Energy bounds for the spin-½ Heisenberg chain with bonds from the substitution A → AABB, B → A

An infinite chain has spins Sₙ of length ½ (ħ = 1). A bond of type A adds Sₙ·Sₙ₊₁ to H, and one of type B adds 0.75 Sₙ·Sₙ₊₁. The letters are those of the infinite word that A → AABB, B → A generates. Bound the ground-state energy per site, e.

Bounds are rounded outwards (lower ones down, upper ones up). Gaps come from the printed bounds.

The word begins AABBAABBAAAABBAABBAAAABB. The letter counts transform by [[2, 1], [2, 0]], with leading eigenvalue 1 + √3, so A and B have frequencies √3/3 and (3 − √3)/3. Counting longer words in the substituted ones gives theirs likewise. Share each term equally among the windows of three spins that hold it. H is the sum of the windows' operators, so e is at least the mean of their lowest levels.

bonds | frequency | operator | lowest level
AA | (−1 + √3)/2 | 0.5 S₁·S₂ + 0.5 S₂·S₃ | −0.5
AB | (3 − √3)/6 | 0.5 S₁·S₂ + 0.375 S₂·S₃ | −(7 + 2√13)/32 ≈ −0.4441
BA | (3 − √3)/6 | 0.375 S₁·S₂ + 0.5 S₂·S₃ | −(7 + 2√13)/32 ≈ −0.4441
BB | (3 − √3)/6 | 0.375 S₁·S₂ + 0.375 S₂·S₃ | −0.375

So e ≥ −0.4500.

On four spins equal shares give −0.4825. Shares may depend on the word, if they still add up along the chain. These optimized and rounded ones do better:

bonds | frequency | operator | lowest level
AAA | (−3 + 2√3)/3 | 0.25 S₁·S₂ + 0.5 S₂·S₃ + 0.25 S₃·S₄ | −0.5
AAB | (3 − √3)/6 | 0.25 S₁·S₂ + 0.5 S₂·S₃ + 0.25 S₃·S₄ | −0.5
ABB | (3 − √3)/6 | 0.25 S₁·S₂ + 0.5 S₂·S₃ + 0.25 S₃·S₄ | −0.5
BAA | (3 − √3)/6 | 0.25 S₁·S₂ + 0.5 S₂·S₃ + 0.25 S₃·S₄ | −0.5
BBA | (3 − √3)/6 | 0.25 S₂·S₃ + 0.25 S₃·S₄ | −0.25

So e ≥ −0.4472.

On five spins equal shares give −0.4328. These optimized and rounded ones do better:

bonds | frequency | operator | lowest level
AAAA | (−3 + 2√3)/6 | 0.2 S₁·S₂ + 0.3 S₂·S₃ + 0.3 S₃·S₄ + 0.2 S₄·S₅ | −0.4692
AAAB | (−3 + 2√3)/6 | 0.2 S₁·S₂ + 0.4 S₂·S₃ + 0.45 S₃·S₄ + 0.25 S₄·S₅ | −0.6077
AABB | (3 − √3)/6 | 0.1 S₁·S₂ + 0.25 S₂·S₃ + 0.25 S₃·S₄ + 0.1 S₄·S₅ | −0.3276
ABBA | (3 − √3)/6 | 0.1 S₁·S₂ + 0.15 S₂·S₃ + 0.15 S₃·S₄ + 0.1 S₄·S₅ | −0.2346
BAAA | (−3 + 2√3)/6 | 0.25 S₁·S₂ + 0.45 S₂·S₃ + 0.4 S₃·S₄ + 0.2 S₄·S₅ | −0.6077
BAAB | (2 − √3)/2 | 0.25 S₁·S₂ + 0.55 S₂·S₃ + 0.55 S₃·S₄ + 0.25 S₄·S₅ | −0.7477
BBAA | (3 − √3)/6 | 0.1 S₁·S₂ + 0.25 S₂·S₃ + 0.25 S₃·S₄ + 0.1 S₄·S₅ | −0.3276

So e ≥ −0.4186.

From above, cut the chain into blocks in symmetrized ground states, so that cut bonds average to zero. For example, open blocks have ground energies −0.750 for A, −0.563 for B, −1.616 for AAA, −1.448 for AAB and −1.385 for ABB. Optimized cuts give e ≤ −0.335 for blocks of up to 2 spins, −0.363 for 4, −0.375 for 6, −0.379 for 8, −0.384 for 10, −0.385 for 12 and −0.387 for 14. With up to six, the main blocks are AAAAB (46% of the spins), AAB (20%) and AABBA (17%). After 7 substitutions A and B become blocks of 1552 and 568 spins that tile the chain with the frequencies of A and B. On them, matrix-product states of bond dimension 16 have energies of at most −616.51 and −225.50, so the mean energy over the mean length gives e ≤ −0.397.

In the optimized lower bounds below, each window may pass to the next any operator on their common spins, which can beat the shares printed above. A gap is the distance to −0.397, as a fraction of |e| ≈ 0.397.

spins | words | equal shares | gap | optimized | gap | time
3 | 4 | −0.4500 | 13% | −0.4500 | 13% | 0.1 s
4 | 5 | −0.4825 | 22% | −0.4472 | 13% | 0.3 s
5 | 7 | −0.4328 | 9.0% | −0.4181 | 5.3% | 0.6 s
6 | 8 | −0.447 | 13% | −0.418 | 5.3% | 0.8 s
7 | 9 | −0.425 | 7.1% | −0.409 | 3.0% | 1 s
8 | 10 | −0.4322 | 8.9% | −0.409 | 3.0% | 6 s

Hence −0.409 ≤ e ≤ −0.397. The lower bound comes from the optimized windows of seven spins in this table, by a separate certificate that is not printed.